# Selected configuration interaction with a rigorous bound on everything left out: two Ge–H σ bonds and one unpaired electron of the germyl radical

The germyl radical (GeH₃, SMILES [GeH3]). Bond lengths in Å: Ge–H3, Ge–H4 1.54. We keep 5 electrons in 5 localized ROHF/def2-SVP orbitals of the doublet, and freeze the other 30. Filled in the mean field: 1 = σ(Ge–H3), 2 = σ(Ge–H4). Half filled: 3 = sp(Ge). Empty: 4 = σ*(Ge–H3), 5 = σ*(Ge–H4). The exchange integrals (pq|pq) listed below are rounded up, to keep the repulsion positive.

H = Σ h_pq E_pq + ½ Σ (pq|rs) (E_pq E_rs − δ_qr E_ps), where E_pq = a†_p↑ a_q↑ + a†_p↓ a_q↓. It is defined by these rounded integrals, in millihartree, with h_pq = h_qp and (pq|rs) = (qp|rs) = (rs|pq). Any others are zero.
h11 = −1914, h22 = −1914, h33 = −1497, h44 = −1305, h55 = −1305, h12 = −101, h14 = −26, h15 = −62, h24 = −62, h25 = −26, h34 = −49, h35 = −49, h45 = −34
(11|11) = 556, (11|22) = 267, (11|33) = 296, (11|44) = 467, (11|55) = 288, (22|22) = 556, (22|33) = 296, (22|44) = 288, (22|55) = 467, (33|33) = 400, (33|44) = 307, (33|55) = 307, (44|44) = 438, (44|55) = 297, (55|55) = 438
(12|12) = 7, (13|13) = 26, (14|14) = 108, (15|15) = 18, (23|23) = 26, (24|24) = 18, (25|25) = 108, (34|34) = 30, (35|35) = 30, (45|45) = 18
(11|12) = 7, (11|13) = −34, (11|14) = −76, (11|15) = −1, (11|23) = 2, (11|24) = 37, (11|25) = 37, (11|34) = 54, (11|35) = −17, (11|45) = 20, (22|12) = 7, (22|13) = 2, (22|14) = 37, (22|15) = 37, (22|23) = −34, (22|24) = −1, (22|25) = −76, (22|34) = −17, (22|35) = 54, (22|45) = 20, (33|12) = 9, (33|13) = 31, (33|14) = 35, (33|15) = −2, (33|23) = 31, (33|24) = −2, (33|25) = 35, (33|34) = −4, (33|35) = −4, (33|45) = −10, (44|12) = 5, (44|13) = −24, (44|14) = −62, (44|15) = 1, (44|23) = 8, (44|24) = 23, (44|25) = 37, (44|34) = 33, (44|35) = −6, (44|45) = 12, (55|12) = 5, (55|13) = 8, (55|14) = 37, (55|15) = 23, (55|23) = −24, (55|24) = 1, (55|25) = −62, (55|34) = −6, (55|35) = 33, (55|45) = 12
(12|13) = 1, (12|14) = 11, (12|15) = 7, (12|23) = 1, (12|24) = 7, (12|25) = 11, (12|34) = −1, (12|35) = −1, (12|45) = 6, (13|14) = 33, (13|15) = −5, (13|23) = 8, (13|24) = −6, (13|25) = 1, (13|34) = 1, (13|35) = −2, (13|45) = −8, (14|15) = 7, (14|23) = 1, (14|24) = −7, (14|25) = 7, (14|34) = −22, (14|35) = −1, (14|45) = −6, (15|23) = −6, (15|24) = 6, (15|25) = −7, (15|34) = −6, (15|35) = 10, (15|45) = 13, (23|24) = −5, (23|25) = 33, (23|34) = −2, (23|35) = 1, (23|45) = −8, (24|25) = 7, (24|34) = 10, (24|35) = −6, (24|45) = 13, (25|34) = −1, (25|35) = −22, (25|45) = −6, (34|35) = −8, (34|45) = 3, (35|45) = 3

Proved bounds are rounded outwards, and the gaps between them come from the printed numbers. Means, estimates and other approximate numbers below are rounded one at a time, so a list of them can miss its exact total in the last digit, and one that shows as zero may just be small.

Let E be the lowest energy of 5 electrons with total spin 1/2. Diagonalizing H among a few configurations gives an upper bound, and second-order perturbation theory estimates what the others add. The aim is to turn that estimate into a lower bound, without using any matrix element between two of the others. Write n1 = E_11, T12 = E_12 + E_21 and so on.

## A cheap bound that depends only on the occupations

Let δn = n − (2, 2, 1, 0, 0), and let X_pq be δn_p for p = q and T_pq for p < q. Let W = ½ Σ (pq|rs) X_pq X_rs, summed over p ≤ q and r ≤ s. Then H − W is a one-electron operator, which is h plus the mean field's Hartree potential, less its Hartree energy and the self-interaction ½ Σ (pr|rq) E_pq:
H − W = −6163 − 329.5 δn1 − 329.5 δn2 − 169 δn3 + 206 δn4 + 206 δn5 − 68 T12 − 26 T13 − 10.5 T14 − 4.5 T15 − 26 T23 − 4.5 T24 − 10.5 T25 − 9 T34 − 9 T35 + 21 T45
Completing the square on each T in W leaves a screened repulsion between the δn alone. Rounded, with its diagonal lowered until an exact Cholesky factorization shows that W − W′ is a sum of squares, it is
W′ = 190 δn1² + 190 δn2² + 164 δn3² + 176.5 δn4² + 176.5 δn5² + 325 δn1 δn2 + 321 δn1 δn3 + 352 δn1 δn4 + 326 δn1 δn5 + 321 δn2 δn3 + 326 δn2 δn4 + 352 δn2 δn5 + 317 δn3 δn4 + 317 δn3 δn5 + 327 δn4 δn5
Squaring a_p ± a_q and its adjoint shows that ±T_pq is at most n_p + n_q, at most 4 − n_p − n_q, and so at most 2. Bound each T in H − W by the first of these if the mean field puts fewer than two electrons in p and q, by the second if it puts more, and otherwise by 2. Then H ≥ M, where
M = −6293 − 235.5 δn1 − 235.5 δn2 − 135 δn3 + 176 δn4 + 176 δn5 + W′

From here on, write the occupations in a row, and measure energies from that of the mean-field determinant 22100, which is −5855. M is −438 there, so it is a poor bound by itself. But it is positive for most occupations, and only seven of the 51 ways to occupy the orbitals with this spin have M ≤ 0:
22100: −438, 22010: −103.5, 22001: −103.5, 21200: −304.5, 21101: −12, 12200: −304.5, 12110: −12

## Completing the square on the coupling

Let P project on some chosen occupations, with all their spin couplings, and Q on the rest. Take an energy L below the M of all the rest, and let D = Q (M − L) Q and C = Q H P. Then
H − L = (D + C)† D⁻¹ (D + C) + Q (H − M) Q + [P (H − L) P − C† D⁻¹ C].
The first two terms are nonnegative, so E ≥ L whenever the small matrix in brackets is. That matrix is second-order perturbation theory, with M in its denominators in place of the true energies. In each round below, the matrix in brackets was checked to be positive in exact arithmetic, and the upper bound, which is the lowest eigenvalue of PHP rounded up, was checked too. We stop if the two bounds differ by less than 1 millihartree plus 12% of the upper bound's size. Start with P as the occupations just listed.

## Round 1

P has nine states. The upper bound is 0.0, and the highest L that works is −64.6. The lowest eigenvector x of the matrix in brackets has its main weights of about 1.00 on 22100.
For the main occupations outside P, the table shows the length v of the part of Hx that has them, the mean energy H̄ of that part, and how much it lowers the energy of x in perturbation theory and in the bound. The table has up to ten of them, those for which its last column is largest.

| occupations | v | H̄ | M | v²/(H̄ − L) | v²/(M − L) |
| --- | --- | --- | --- | --- | --- |
| 21002 | 21.1 | 966 | 327.5 | 0.4 | 1.1 |
| 20201 | 37.1 | 958 | 145.5 | 1.3 | 6.6 |
| 20120 | 18.4 | 1716 | 547 | 0.2 | 0.6 |
| 20102 | 107.4 | 1180 | 443 | 9.3 | 22.7 |
| 12020 | 21.1 | 966 | 327.5 | 0.4 | 1.1 |
| 11210 | 11.3 | 837 | 116.5 | 0.1 | 0.7 |
| 11201 | 11.3 | 837 | 116.5 | 0.1 | 0.7 |
| 02210 | 37.1 | 958 | 145.5 | 1.3 | 6.6 |
| 02120 | 107.4 | 1180 | 443 | 9.3 | 22.7 |
| 02102 | 18.4 | 1716 | 547 | 0.2 | 0.6 |

Summed over everything outside P, with unrounded values, the energy of x is lowered by about 23.7 in perturbation theory and by 66.0 in the bound.
In the table, the difference is largest for 20201, 20102, 02210 and 02120, so move those into P.

## Round 2

P has 13 states. The upper bound is −22.3, and the highest L that works is −33.8. The lowest eigenvector x of the matrix in brackets has its main weights of about 0.97 on 22100.

| occupations | v | H̄ | M | v²/(H̄ − L) | v²/(M − L) |
| --- | --- | --- | --- | --- | --- |
| 21110 | 8.2 | 678 | 14 | 0.1 | 1.4 |
| 21002 | 28.0 | 966 | 327.5 | 0.8 | 2.2 |
| 20120 | 15.5 | 1716 | 547 | 0.1 | 0.4 |
| 12101 | 8.2 | 678 | 14 | 0.1 | 1.4 |
| 12020 | 28.0 | 966 | 327.5 | 0.8 | 2.2 |
| 11210 | 12.1 | 781 | 116.5 | 0.2 | 1.0 |
| 11201 | 12.1 | 781 | 116.5 | 0.2 | 1.0 |
| 11120 | 20.4 | 1166 | 440 | 0.3 | 0.9 |
| 11111 | 14.1 | 1014 | 414 | 0.2 | 0.4 |
| 11102 | 20.4 | 1166 | 440 | 0.3 | 0.9 |

Summed over everything outside P, with unrounded values, the energy of x is lowered by about 4.1 in perturbation theory and by 14.2 in the bound.
In the table, the difference is largest for 21110, 21002, 20120, 12101, 12020, 11210, 11201, 11120 and 11102, so move those into P.

## Round 3

P has 28 states. The upper bound is −24.5, and the highest L that works is −27.9. The lowest eigenvector x of the matrix in brackets has its main weights of about 0.98 on 22100.

Summed over everything outside P, with unrounded values, the energy of x is lowered by about 1.3 in perturbation theory and by 3.5 in the bound.
The two bounds are now close, so stop here.

## Result

So −5882.9 ≤ E ≤ −5879.5 is proved for this Hamiltonian. The window is 3.4 millihartree wide, against the 24.5 by which the upper bound lies below the mean-field determinant. Diagonalizing in floating point gives E ≈ −5880.8, which isn't part of the proof.